One electron on the bare nuclei of C₄H₃N (SMILES CC#CC#N)

The 8 nuclei of C₄H₃N are fixed by this idealized Z-matrix, in bohr and degrees:
C1
C2 C1 2.75
C3 C2 2.25 C1 180
C4 C3 2.9 C2 180
N5 C4 2.2 C3 180
H6 C1 2.05 C2 111
H7 C1 2.05 C2 111 H6 −120
H8 C1 2.05 C2 111 H6 120
One nonrelativistic electron in ℝ³ has H = −½Δ − Σ Zᵢ/rᵢ in atomic units. We enclose the deepest levels of this ion, C₄H₃N³³⁺.

Bounds are rounded outwards (lower ones down, upper ones up). Percentages come from the printed numbers.

Near a nucleus Z, the other 7 attract by Φ + U₁ + U₂ + …, where the multipole Uₗ has the angular mean square (Mₗrˡ)²/(2l+1), so M₁ is the field. Its 1s level should be near e = −Z²/2 − Φ. Distances are shown rounded, but all sums use them unrounded.
C1: Φ = 6/2.75 + 6/5 + 6/7.9 + 7/10.1 + 3×1/2.05 ≈ 6.298, so e ≈ −24.298. The fields, 0.79 from C2, 0.24 from C3, 0.24 from H6, 0.24 from H7 and 3 more, combine to M₁ = 0.942; M₂ = 0.248 and M₃ = 0.218.
C2: Φ = 6/2.75 + 6/2.25 + 6/5.15 + 7/7.35 + 3×1/3.98 ≈ 7.721, so e ≈ −25.721. The fields, 1.2 from C3, 0.79 from C1, 0.23 from C4, 0.13 from N5 and 3 more, combine to M₁ = 0.581; M₂ = 0.908 and M₃ = 0.136.
C3: Φ = 6/5 + 6/2.25 + 6/2.9 + 7/5.1 + 3×1/6.05 ≈ 7.804, so e ≈ −25.804. The fields, 1.2 from C2, 0.71 from C4, 0.27 from N5, 0.24 from C1 and 3 more, combine to M₁ = 0.520; M₂ = 0.885 and M₃ = 0.150.
C4: Φ = 6/7.9 + 6/5.15 + 6/2.9 + 7/2.2 + 3×1/8.84 ≈ 7.515, so e ≈ −25.515. The fields, 1.4 from N5, 0.71 from C3, 0.23 from C2, 0.096 from C1 and 3 more, combine to M₁ = 0.373; M₂ = 0.964 and M₃ = 0.203.
N5: Φ = 6/10.1 + 6/7.35 + 6/5.1 + 6/2.2 + 3×1/11.0 ≈ 5.587, so e ≈ −30.087. The fields, 1.2 from C4, 0.23 from C3, 0.11 from C2, 0.059 from C1 and 3 more, combine to M₁ = 1.66; M₂ = 0.632 and M₃ = 0.268.

Cutting space into disjoint balls and their exterior, with Neumann conditions, lowers every level. For a nucleus alone in a ball of radius d, the slopes of hydrogen's regular s and p solutions at Zd give floors, in units of Z²: N (d = 0.8) has its first two levels above −0.503×49 and −0.181×49; C (d = 0.9) has its first two levels above −0.504×36 and −0.183×36; H (d = 0.6) has no level under −2.557. In C2's ball the others attract by at most Σ Z/(distance − 0.9) ≈ 6/1.85 + 6/1.35 + 6/4.25 + 7/6.45 + 3×1/3.08, which rounds up to 11.2. The exterior's potential is harmonic, so it is lowest on some ball's surface. For each ball, here are that attraction, the floors under its first two levels, and the floor under the potential on its surface.
ball | others | first | second | surface
C1 | 9.0 | −27.2 | −15.6 | −15.7
C2, C3 | 11.2 | −29.4 | −17.8 | −17.9
C4 | 11.1 | −29.3 | −17.7 | −17.8
N5 | 7.6 | −32.3 | −16.5 | −16.4
H6 (the worst H) | 9.2 | −11.8 | – | −10.9
So at most 5 levels lie under ρ = −17.9, set by C2's surface, and the ground energy is at least −32.3, against −578 for the united atom.

With that count, Temple's lower bound lies about σ²/(−17.9 − e) under the energy of a trial function with variance σ². A plain 1s has σ² ≈ M₁²/Z² + 9M₂²/2Z⁴ + 45M₃²/Z⁶. The factor 1 + Σ Uₗ(1/(lZ²) + r/((l+1)Z)), over l ≤ L, cancels those multipoles and gains about 9M₁²/4Z⁴ + 15M₂²/2Z⁶ + 525M₃²/8Z⁸.
C1: σ² ≈ 0.942²/36 + 0.248²/288 + 0.218²/1037 ≈ 0.025, and with every remainder bounded it is at most 0.026, costing 0.026/6.40 = 0.0041. Polarizing gains 0.0015 + 9.9×10⁻⁶ + 1.9×10⁻⁶, and leaves σ² ≤ 0.00042, 9.8×10⁻⁵, 3.7×10⁻⁵ for L = 1, 2, 3.
C2: σ² ≈ 0.581²/36 + 0.908²/288 + 0.136²/1037 ≈ 0.012, and with every remainder bounded it is at most 0.013, costing 0.013/7.82 = 0.0017. Polarizing gains 0.00059 + 0.00013 + 7.2×10⁻⁷, and leaves σ² ≤ 0.0032, 7.8×10⁻⁵, 4.4×10⁻⁵ for L = 1, 2, 3.
C3: σ² ≈ 0.520²/36 + 0.885²/288 + 0.150²/1037 ≈ 0.010, and with every remainder bounded it is at most 0.011, costing 0.011/7.90 = 0.0014. Polarizing gains 0.00047 + 0.00013 + 8.8×10⁻⁷, and leaves σ² ≤ 0.0030, 7.6×10⁻⁵, 3.8×10⁻⁵ for L = 1, 2, 3.
C4: σ² ≈ 0.373²/36 + 0.964²/288 + 0.203²/1037 ≈ 0.0071, and with every remainder bounded it is at most 0.0074, costing 0.0074/7.62 = 0.00097. Polarizing gains 0.00024 + 0.00015 + 1.6×10⁻⁶, and leaves σ² ≤ 0.0035, 0.00012, 4.9×10⁻⁵ for L = 1, 2, 3.
N5: σ² ≈ 1.66²/49 + 0.632²/534 + 0.268²/2614 ≈ 0.057, and with every remainder bounded it is at most 0.058, costing 0.058/12.2 = 0.0048. Polarizing gains 0.0026 + 2.5×10⁻⁵ + 8.2×10⁻⁷, and leaves σ² ≤ 0.0012, 0.00011, 6.8×10⁻⁵ for L = 1, 2, 3.

Lehmann's method treats the 5 functions together: if (H−λ)(H−ρ) is negative on the span of m of them, m levels lie between λ and ρ. Terms between sites are bounded by Cauchy–Schwarz. This and Ritz's upper bounds take 0.6 s of interval arithmetic. The table has each level's enclosure without polarization, its widths before rounding as L grows, and the best enclosure.
level | near | L=0 | widths at L=1, 2, 3 | best | width/Φ
1 | N5 | [−30.0916, −30.0867] | 9×10⁻⁵, 9×10⁻⁶, 5×10⁻⁶ | [−30.089443, −30.089437] | 0.0001%
2 | C3 | [−25.8059, −25.8044] | 0.0005, 8×10⁻⁵, 7×10⁻⁵ | [−25.80509, −25.80501] | 0.001%
3 | C2 | [−25.7222, −25.7203] | 0.0005, 9×10⁻⁵, 8×10⁻⁵ | [−25.72126, −25.72117] | 0.001%
4 | C4 | [−25.51550, −25.51452] | 0.0005, 2×10⁻⁵, 1×10⁻⁵ | [−25.514937, −25.514926] | 0.0001%
5 | C1 | [−24.3018, −24.2977] | 6×10⁻⁵, 2×10⁻⁵, 6×10⁻⁶ | [−24.299363, −24.299356] | 0.0001%

The C levels spread over at least 1.50, from C3 up to C1. To more digits N5's e is in [−30.0867974, −30.0867973], so level 1 lies between 0.00263 and 0.00265 below it. The balls' −32.3 was 7.3% too low.